Boundary terms in a cluster bound for the extended Hubbard model on the square lattice at n = 2/5

Spin-½ electrons move on an infinite two-dimensional lattice. The bond vectors, in the lattice basis, are (1,0), (0,1). Each site has four bonds.

  H = Σ_bonds [−t T_ij + V n_i n_j] + Σ_sites U d_i,

with T_ij = Σ_σ (c†_iσ c_jσ + h.c.), n_i = n_i↑ + n_i↓ and d_i = n_i↑ n_i↓. Here t = 1, V = 3 and U = 6. There are n = 2/5 electrons per site, and e is the ground-state energy per site.

Take the cluster 00 01 02 10 11 12, with sites numbered 1 to 6 in that order. Sites are named by position, so 10 is the site at (1,0). Which equalities between the means of equivalent operators raise its lower bound on e most, once the weights of H's own terms are optimized?

Bounds are rounded outwards (lower ones down, upper ones up). Gaps and percentages come from the printed numbers.

Averaging a ground state over the lattice's symmetries keeps its energy and gives equivalent terms equal means. So if a cluster operator h has the same total coefficient, for each type of term, as one cell of H − μ Σ n_i, then e − 0.4μ = ⟨h⟩, which is at least the lowest level λ of h over all sectors of particle number and Sᶻ. Each bound has its own best μ, and a cluster's means refer to a mixture of the lowest states of h with the right density. The cluster has the bonds 12 14 23 25 36 45 56. Equal weights give
  h = −(2/7)(T_12 + T_14 + T_23 + T_25 + T_36 + T_45 + T_56) + (d_1 + d_2 + d_3 + d_4 + d_5 + d_6) + (6/7)(n_1 n_2 + n_1 n_4 + n_2 n_3 + n_2 n_5 + n_3 n_6 + n_4 n_5 + n_5 n_6) − μ[(1/6)(n_1 + n_2 + n_3 + n_4 + n_5 + n_6)],
and e ≥ −0.9021 at μ ≈ 1.46. The largest sector has 400 states. Some of the means that should agree are (uncertified)
  T_12 0.592, T_14 0.772, T_25 0.594;
  n_1 0.422, n_2 0.357.
The optimized weights, at μ = 1.92, round to
  h = −1.44(T_12 + T_23 + T_45 + T_56)/4 − 0.15(T_14 + T_36)/2 − 0.41 T_25 + 2.4(d_1 + d_3 + d_4 + d_6)/4 + 3.6(d_2 + d_5)/2 + 3.04(n_1 n_2 + n_2 n_3 + n_4 n_5 + n_5 n_6)/4 + 1.4(n_1 n_4 + n_3 n_6)/2 + 1.56 n_2 n_5 − 1.31(n_1 + n_3 + n_4 + n_6)/4 − 0.61(n_2 + n_5)/2.
With 0, 1, 2, … electrons the lowest levels are about 0.00, −1.09, −1.621, −1.621, −1.29, −0.85, 0.15, 2.14, 4.19, 7.30, 11.55, 18.04, 26.16. The proved minimum gives e ≥ −1.6212 + 1.92 × 0.4 = −0.8532. A separate certificate, not shown, has less rounded coefficients, and its own minimum over all particle numbers gives −0.8527.

Upper bounds come from trial states. Uncorrelated sites, filled at random so as to minimize just the on-site terms, have energy 0.96. A Hartree–Fock state in a quadrupled cell (local spins up to 0.34, hardly any net spin, densities that differ by up to 0.61 on equivalent sites) gives e ≤ −0.3061. Separate strips holding 7/8 of the bonds, in matrix-product states of bond dimension 120, give e ≤ −0.3233. A gap is the distance from a lower bound to −0.3233, relative to the energy 0.96 + 0.3233 = 1.2833 gained over the uncorrelated sites.

If operators F and G are equivalent in the lattice, a multiple of F − G may be added to h, and the best one forces ⟨F⟩ = ⟨G⟩. Below, operators are averaged over the permutations generated by (1 3)(4 6) and (1 4)(2 5)(3 6). We write S_i for the spin at i, X_ij = Σ_σ (c†_iσ c_jσ + h.c.) n_i,−σ, Y_ij = Σ_σ (c†_iσ c_jσ + h.c.)(n_i,−σ − n_j,−σ)², S_ij = ½ c†_i σ c_j + h.c. (σ being the Pauli matrices) and R_kij = c†_k↑ c†_k↓ (c_i↓ c_j↑ + c_j↓ c_i↑) + h.c. For the five types of operator whose means disagree most, among simple ones on up to three orbitals, imposing just the most violated relation gives
  Y_25 − Y_12, with mean 0.018: e ≥ −0.8484;
  n_1 T_25 − n_2 T_45, with mean 0.012: e ≥ −0.8452;
  S_1·S_25 − S_2·S_45, with mean 0.011: e ≥ −0.8493;
  X_25 − X_21, with mean 0.009: e ≥ −0.8472;
  S_1·S_2 − S_2·S_5, with mean 0.008: e ≥ −0.8483.
Each step below makes such trials and keeps the best, reoptimizing all coefficients. An arrow is a translation, and ~ another symmetry.
step | F | G | their sites | ⟨F⟩, ⟨G⟩ before | both after | lower bound | its rise as a share of the starting gap
1 | n_1 T_25 | n_2 T_45 | 00 01 11 ~ 01 10 11 | 0.178, 0.166 | 0.170 | −0.8452 | 1.4%
2 | X_25 | X_12 | 01 11 ~ 00 01 | 0.077, 0.066 | 0.073 | −0.8407 | 0.9%
3 | R_245 | R_214 | 01 10 11 ~ 01 00 10 | 0.059, 0.048 | 0.059 | −0.8359 | 0.9%
4 | S_1·S_25 | S_2·S_14 | 00 01 11 ~ 01 00 10 | −0.102, −0.111 | −0.105 | −0.8320 | 0.7%
5 | n_1 T_45 | n_2 T_14 | 00 10 11 ~ 01 00 10 | 0.181, 0.173 | 0.176 | −0.8306 | 0.3%
6 | X_12 | X_21 | 00 01 ~ 01 00 | 0.077, 0.074 | 0.075 | −0.8297 | 0.2%
7 | S_1·S_2 | S_1·S_4 | 00 01 ~ 00 10 | −0.036, −0.040 | −0.037 | −0.8292 | 0.1%
8 | S_1·S_45 | S_2·S_45 | 00 10 11 ~ 01 10 11 | −0.103, −0.107 | −0.105 | −0.8288 | 0.1%
9 | R_124 | R_215 | 00 01 10 ~ 01 00 11 | 0.107, 0.104 | 0.105 | −0.8286 | 0.04%

At step 3 the largest mismatch, 0.015 between S_1·S_45 and S_2·S_14, would have gained 0.0024, against 0.0048 for the one kept.

Optimizing the weights of H's terms imposes 6 relations and gives −0.8527. Whole families, with P_ij = c†_i↑ c†_i↓ c_j↓ c_j↑ + h.c., add to that:
family | more relations | lower bound | share of that gap closed
+ n_k T_ij | 4 | −0.8443 | 1.6%
+ S_k·S_ij | 4 | −0.8454 | 1.4%
+ X_ij | 4 | −0.8470 | 1.1%
+ n_k S_i·S_j | 4 | −0.8480 | 0.9%
+ S_i·S_j | 2 | −0.8483 | 0.8%
+ Y_ij | 2 | −0.8484 | 0.8%
+ R_kij | 4 | −0.8496 | 0.6%
+ n_k n_i n_j | 1 | −0.8506 | 0.4%
+ d_k T_ij | 4 | −0.8514 | 0.2%
+ P_ij | 2 | −0.8516 | 0.2%
+ n_i d_j | 4 | −0.8519 | 0.2%
+ the families on up to two orbitals together | 16 | −0.8450 | 1.5%
+ the families on up to three orbitals together | 41 | −0.8144 | 7.2%
The first eight families' largest mismatches at the optimized weights are n_1 T_25 0.178 against n_2 T_45 0.166; S_1·S_25 −0.098 against S_2·S_45 −0.109; X_25 0.072 against X_21 0.063; n_1 S_4·S_5 −0.001 against n_1 S_2·S_5 −0.003; S_1·S_2 −0.030 against S_2·S_5 −0.038; Y_25 0.143 against Y_12 0.125; R_124 0.110 against R_215 0.102; n_1 n_2 n_5 0.005 against n_1 n_2 n_4 0.003.
The families d_i d_j and d_k S_i·S_j, with six relations in all, gain next to nothing alone and have no row. The last row took 4 s from a warm start, and the nine chosen relations reach 63% of its gain over their starting point.

The gap 0.4911 of the best bound splits among the terms of H by the difference of their uncertified means:
term | coefficient per site | mean in the bound | in the best trial state | part of the gap
d_i | 6 | 0.0179 | 0.0097 | −0.049
T_ij | −2 | 0.6595 | 0.4105 | 0.498
n_i n_j | 6 | 0.0663 | 0.0733 | 0.042

Result: −0.8144 ≤ e ≤ −0.3233, a gap of 38%. The lower bound comes from adding the families on up to three orbitals together, by a separate certificate that is not shown. The best mean-field energy found, −0.3061, is too high by 0.0172 to 0.5083.